Consistent marginals for the XZ chain with second-neighbour bonds

Each site n ∈ ℤ has a spin ½, with Pauli matrices Xₙ, Yₙ, Zₙ, and

H = Σₙ [−XₙXₙ₊₁ − ZₙZₙ₊₁ + XₙXₙ₊₂ + ZₙZₙ₊₂].

Bound the ground-state energy per site, e, by requiring a cluster's density matrix to look translation invariant.

Gaps and percentages come from the printed, rounded numbers, unless stated otherwise.

On sites 1…6, sharing each term equally among its copies gives

K = −(1/5) (X₁X₂ + X₂X₃ + X₃X₄ + X₄X₅ + X₅X₆ + Z₁Z₂ + Z₂Z₃ + Z₃Z₄ + Z₄Z₅ + Z₅Z₆) + (1/4) (X₁X₃ + X₂X₄ + X₃X₅ + X₄X₆ + Z₁Z₃ + Z₂Z₄ + Z₃Z₅ + Z₄Z₆),

whose translates add up to H. The sectors of K begin at −1.731 for even parity of the number of steps down from all spins up and −1.502 for odd. So e ≥ −1.731 (bounds are verified and rounded outwards). Averaged over translations, the true state has the same reduced density matrix (marginal) on sites 1…5 and on 2…6, and minimizing ⟨K⟩ under that condition raises the bound to −1.488. To see what matters, each row below requires one more operator to have the same mean on all its copies in the cluster. Each was picked for its gain and simplicity, from up to 13 tried at that step. Any last rows that gained almost nothing are left out.

operator | copies' means in the previous optimal density matrix | e ≥ | part of the full gain so far | lost if only this row is dropped (from unrounded values)
XₙXₙ₊₁ | 0.67, −0.32, 0.42, −0.32, 0.67 | −1.596 | 56% | 37%
ZₙZₙ₊₁ | 0.64, −0.41, 0.43, −0.41, 0.64 | −1.506 | 93% | 37%
YₙYₙ₊₁ | −0.27, −0.09, −0.08, −0.09, −0.27 | −1.495 | 97% | 4%

The multipliers of these conditions add terms that cancel between translates. Rounded, they give the certificate

K′ = −0.11 X₁X₂ − 0.25 X₂X₃ − 0.28 X₃X₄ − 0.25 X₄X₅ − 0.11 X₅X₆ − 0.11 Z₁Z₂ − 0.25 Z₂Z₃ − 0.28 Z₃Z₄ − 0.25 Z₄Z₅ − 0.11 Z₅Z₆ + 0.25 X₁X₃ + 0.25 X₂X₄ + 0.25 X₃X₅ + 0.25 X₄X₆ + 0.25 Z₁Z₃ + 0.25 Z₂Z₄ + 0.25 Z₃Z₅ + 0.25 Z₄Z₆ − 0.03 Y₁Y₂ + 0.06 Y₃Y₄ − 0.03 Y₅Y₆.

The sectors of K′ begin at −1.494 for even parity and −1.498 for odd. So e ≥ −1.498. The last row's −1.495 uses the multipliers before rounding, and the full −1.488 uses all the conditions, in separate certificates.

Matrix-product states of bond dimension χ give e ≤ −1.210 (χ = 2), −1.320 (χ = 4), −1.354 (χ = 8), −1.359 (χ = 16) and −1.361 (χ = 32). The best product state found has −1.125, so the correlation energy is about 0.236. The table's three lower bounds impose no condition, equal means for the terms of H, and equal marginals. The gap from the third to −1.361 is given relative to the correlation energy.

cluster | states | no condition | terms of H | marginals | gap | time
1, 2, 3 | 8 | −2 | −2 | −2 | 271% | 0.3 s
1…4 | 16 | −2.135 | −2 | −2 | 271% | 0.02 s
1…5 | 32 | −1.698 | −1.508 | −1.501 | 59% | 0.03 s
1…6 | 64 | −1.731 | −1.504 | −1.488 | 54% | 0.06 s
1…7 | 128 | −1.536 | −1.461 | −1.446 | 36% | 0.5 s

Hence −1.446 ≤ e ≤ −1.361. The lower bound comes from the marginals on sites 1…7, by a separate certificate that is not printed. On sites 1…7, operators outside H close 15% of the gap left at −1.461.

uncertified mean | optimum on 6 spins | on 7 | trial state
XₙXₙ₊₁ | 0.095 | 0.043 | 0.128
ZₙZₙ₊₁ | 0.095 | 0.043 | 0.128
XₙXₙ₊₂ | −0.649 | −0.679 | −0.553
ZₙZₙ₊₂ | −0.649 | −0.679 | −0.553
YₙYₙ₊₁ | −0.094 | −0.040 | −0.122

The optimum has entropy 1.90 bits on sites 1…6 but 2.24 on 1…5, a drop that no translation-invariant state can have. On 1…7 the drop is 1.0 bits.

With coefficient g on O = ZₙZₙ₊₂, equal marginals within sites 1…6 and freshly optimized trial states with χ ≤ 16 give:

g | e ≥ | e ≤ | product state | gap | ⟨O⟩ at the optimum | in the trial state
0.25 | −1.195 | −1.163 | −1.000 | 20% | 0.126 | 0.086
0.5 | −1.234 | −1.173 | −1.000 | 35% | −0.339 | −0.155
1 | −1.488 | −1.359 | −1.125 | 55% | −0.649 | −0.549
1.5 | −1.855 | −1.720 | −1.500 | 61% | −0.799 | −0.851
2 | −2.275 | −2.166 | −2.000 | 66% | −0.875 | −0.921